Quantum Max Cut on a tree with 10 vertices

On 10 qubits, hᵢⱼ = (1 − SWAPᵢⱼ)/2 projects on a singlet. Bound the top eigenvalue λ of Σ hᵢⱼ over the 9 edges 1–2, 2–3, 2–10, 3–4, 5–6, 6–7, 7–8, 8–9, 9–10.

Bounds are rounded outwards (lower ones down, upper ones up). Percentages come from the printed bounds, and the share of λ that the matching achieves is rounded down.

Any state's score bounds λ from below. A maximum cut, {1,3,6,8,10} | {2,4,5,7,9}, takes every edge, and scores 9/2 as a product state. Singlets on the matching 1–2, 3–4, 5–6, 7–8, 9–10 leave 1/4 on the other edges, and score 5 + 4/4 = 6.

From above, a star of d edges has Σh ≤ (d+1)/2, so the positive parts of 2⟨h⟩ − 1 form a fractional matching. Its dual, yᵢ + yⱼ ≥ 1 with y = 1 on {2,3,6,8,9} (0 elsewhere), gives λ ≤ (9 + 5)/2 = 7.

Squares of Hermitian operators are nonnegative, and expand by h² = h and {hᵢⱼ, hᵢₖ} = (hᵢⱼ + hᵢₖ − hⱼₖ)/2.
  (7 − 5h₁,₂ − 2h₂,₃ − 3h₂,₁₀)² = 49 − 32.5h₁,₂ − 16h₂,₃ − 22.5h₂,₁₀ − 5h₁,₃ − 7.5h₁,₁₀ − 3h₃,₁₀, weight 10
  (8 − 3h₂,₃ − 7h₃,₄)² = 64 − 28.5h₂,₃ − 52.5h₃,₄ − 10.5h₂,₄, weight 6
  (4 − 3h₅,₆ − 2h₆,₇)² = 16 − 12h₅,₆ − 9h₆,₇ − 3h₅,₇, weight 27
  (4 − 2h₆,₇ − 3h₇,₈)² = 16 − 9h₆,₇ − 12h₇,₈ − 3h₆,₈, weight 9
  (7 − 5h₇,₈ − 4h₈,₉)² = 49 − 35h₇,₈ − 30h₈,₉ − 10h₇,₉, weight 6
  (4 − 2h₈,₉ − 3h₉,₁₀)² = 16 − 9h₈,₉ − 12h₉,₁₀ − 3h₈,₁₀, weight 16
  (4 − 2h₂,₁₀ − 3h₉,₁₀)² = 16 − 9h₂,₁₀ − 12h₉,₁₀ − 3h₂,₉, weight 11
The weighted sum is ≥ 0, with constant 10×49 + 6×64 + 27×16 + 9×16 + 6×49 + 16×16 + 11×16 = 2176. Dropping non-edges, each coefficient of −h should reach 324:
  1–2: 10×32.5 = 325
  2–3: 10×16 + 6×28.5 = 331
  2–10: 10×22.5 + 11×9 = 324
  3–4: 6×52.5 = 315, short by 9
  5–6: 27×12 = 324
  6–7: 27×9 + 9×9 = 324
  7–8: 9×12 + 6×35 = 318, short by 6
  8–9: 6×30 + 16×9 = 324
  9–10: 16×12 + 11×12 = 324
Since h ≤ 1, λ ≤ (2176 + 15)/324 < 6.7624.

Diagonalization certifies 6.48279 ≤ λ ≤ 6.48280. Measured from the lower end, the stars are 8.0% off and these squares 4.3%. At level k of a hierarchy, a semidefinite program finds the best sum of squares of degree-k polynomials in Paulis or swaps:
  Pauli level 1 (45 moments): λ ≤ 9.0001, 39% off
  swap level 1 (675 moments, 0.2 s): λ ≤ 6.5067, 0.37% off
  Pauli level 2 (675 moments, 0.5 s): λ ≤ 6.48335, 0.0086% off
  swap level 1 plus products of two edges (1164 moments, 1 s): λ ≤ 6.48280, <0.001% off

Uncertified ⟨h⟩ at swap level 1 (in brackets, the top eigenstate): 0.85 (0.86) on 1–2, 0.49 (0.48) on 2–3, 0.54 (0.52) on 2–10, 0.93 (0.94) on 3–4, 0.90 (0.91) on 5–6, 0.55 (0.53) on 6–7, 0.84 (0.84) on 7–8, 0.57 (0.56) on 8–9, 0.84 (0.84) on 9–10. The relaxation puts 4.009 on the 10 pairs within {1,2,3,4,10}, where a total spin ≥ 1/2 allows (5 − 1)(5 + 3)/8 = 4. That constraint alone gives 6.5053, closing 6% of the gap.

Total spin 5 scores 0. For each lower total spin S, the top eigenvalue, and its bound from swap level 1 with ⟨hS²⟩ = S(S+1)⟨h⟩ imposed:
  S = 4, irrep [9,1], dimension 10 − 1 = 9: 2.173; bound 2.177
  S = 3, irrep [8,2], dimension 45 − 10 = 35: 4.002; bound 4.104
  S = 2, irrep [7,3], dimension 120 − 45 = 75: 5.327; bound 5.505
  S = 1, irrep [6,4], dimension 210 − 120 = 90: 6.100; bound 6.272
  S = 0, irrep [5,5], dimension 252 − 210 = 42: 6.483; bound 6.504
Only S = 0 has a bound reaching λ.

By the printed squares alone, the matching achieves 6/6.7624 ≥ 88.7% of λ.